The hyperfine ground state of a quantum dot with 109 nuclei

A spin 1/2, S₁, has H = Σ A S₁·I (model values, MHz) with 1 × ⁷⁵As (I = 3/2, A = 50), 4 × ¹¹⁵In (I = 9/2, A = 20), 4 × ⁷¹Ga (I = 3/2, A = 10), 50 × ¹¹⁵In (I = 9/2, A = 8) and 50 × ¹¹⁵In (I = 9/2, A = 3). Bound the lowest energy E₀.

Bounds are rounded outwards (lower ones down, upper ones up), term by term in the sums for δ and for the coupled state. Errors come from the printed bounds.

E₀ is at least the sum of the minima of H's parts, and for spins a ≤ b a dot product lies between −a(b+1) and ab. Nucleus by nucleus, E₀ ≥ −50×(1/2)×(3/2 + 1) − 4×20×(1/2)×(9/2 + 1) − 4×10×(1/2)×(3/2 + 1) − 50×8×(1/2)×(9/2 + 1) − 50×3×(1/2)×(9/2 + 1) = −1845.

Call the groups' total spins S₂ to S₆. A star of bonds has no sign problem, so by Perron–Frobenius the ground state has each at its largest size, K = 3/2 for S₂, 4×9/2 = 18 for S₃, 4×3/2 = 6 for S₄, 50×9/2 = 225 for S₅ and 50×9/2 = 225 for S₆. Lieb–Mattis gives its total spin, S = |3/2 + 18 + 6 + 225 + 225 − 1/2| = 475. The collinear state gives E₀ ≤ −(1/2)×(50×3/2 + 20×18 + 10×6 + 8×225 + 3×225) = −1485, and group by group E₀ ≥ −50×(1/2)×(3/2 + 1) − 20×(1/2)×(18 + 1) − 10×(1/2)×(6 + 1) − 8×(1/2)×(225 + 1) − 3×(1/2)×(225 + 1) = −1530.5.

Slice the couplings into nested layers, each with one coupling to a sum of spins S(…):
  30 S₁·S₂ ≥ −30×(1/2)×(3/2 + 1) = −37.5
  10 S₁·S(2,3) ≥ −10×(1/2)×(39/2 + 1) = −102.5
  2 S₁·S(2,3,4) ≥ −2×(1/2)×(51/2 + 1) = −26.5
  5 S₁·S(2,3,4,5) ≥ −5×(1/2)×(501/2 + 1) = −628.75
  3 S₁·S(2…6) ≥ −3×(1/2)×(951/2 + 1) = −714.75
So E₀ ≥ −1510.

For spin 1/2 and A > 0 the ground state has every group up and the central spin down, mixed with single flip-flops. Its energy is −ΣAK/2 − δ, where the secular equation reads δ = Σ A²K/(2ΣAK + 2δ − A). Here 2ΣAK = 5940 and A²K = 50²×3/2 = 3750, 20²×18 = 7200, 10²×6 = 600, 8²×225 = 14400, 3²×225 = 2025. The right side falls with δ, so upper and lower bounds alternate, starting from half the largest A:
  δ ≤ 25 gives δ ≥ 3750/5940 + 7200/5970 + 600/5980 + 14400/5982 + 2025/5987 ≥ 0.631 + 1.206 + 0.1 + 2.407 + 0.338 = 4.682
  δ ≥ 4.682 gives δ ≤ 3750/5899.364 + 7200/5929.364 + 600/5939.364 + 14400/5941.364 + 2025/5946.364 ≤ 0.636 + 1.215 + 0.102 + 2.424 + 0.341 = 4.718
So E₀ ≥ −(5940/4 + 4.718) = −1489.718, and E₀ ≤ −1489.682.

From above, couple spins of sizes a and b to c (a ⊗ b → c), step by step. In a coupled state Sᵢ acts as gᵢS(X) (projection theorem), with g = 1 at first. Joining X to Y adds the energy G times the product S(X)·S(Y), where G = Σ A gᵢgⱼ over the bonds between them:
  Align S(2,3,4,5) to 501/2: g = 1/167 for spin 3/2, 4/167 for spin 6, 12/167 for spin 18 and 150/167 for spin 225.
  S₁ with S(2,3,4,5), 1/2 ⊗ 501/2 → 250: product (62750 − 0.75 − 63000.75)/2 = −125.75, G = 50×(1/167) + 20×(12/167) + 10×(4/167) + 8×(150/167) = 1530/167, energy < −1152.08; g scales by (0.75 − 125.75)/62750 = −1/502 and 503/502.
  S(1…5) with S₆, 250 ⊗ 225 → 475: product (226100 − 62750 − 50850)/2 = 56250, G = 3×(−1/502) = −3/502, energy < −336.15.
So E₀ ≤ −1152.08 − 336.15 < −1488.2, with S = 475.

Diagonalizing 6 states certifies −1489.7152 ≤ E₀ ≤ −1489.7151 MHz. Measured from the upper end, and relative to the 4.7151 that it gains below the collinear state, the errors are 7535% for nuclei, 865% for groups, 430% for layers, 0.062% for δ's lower bound on E₀ and 32% for the coupled state. At total Sᶻ = 475, ⟨Sᶻ⟩ ≈ −0.498 for S₁, 1.500 for S₂, 18.000 for S₃, 6.000 for S₄, 224.999 for S₅ and 225.000 for S₆, which add up to it apart from rounding.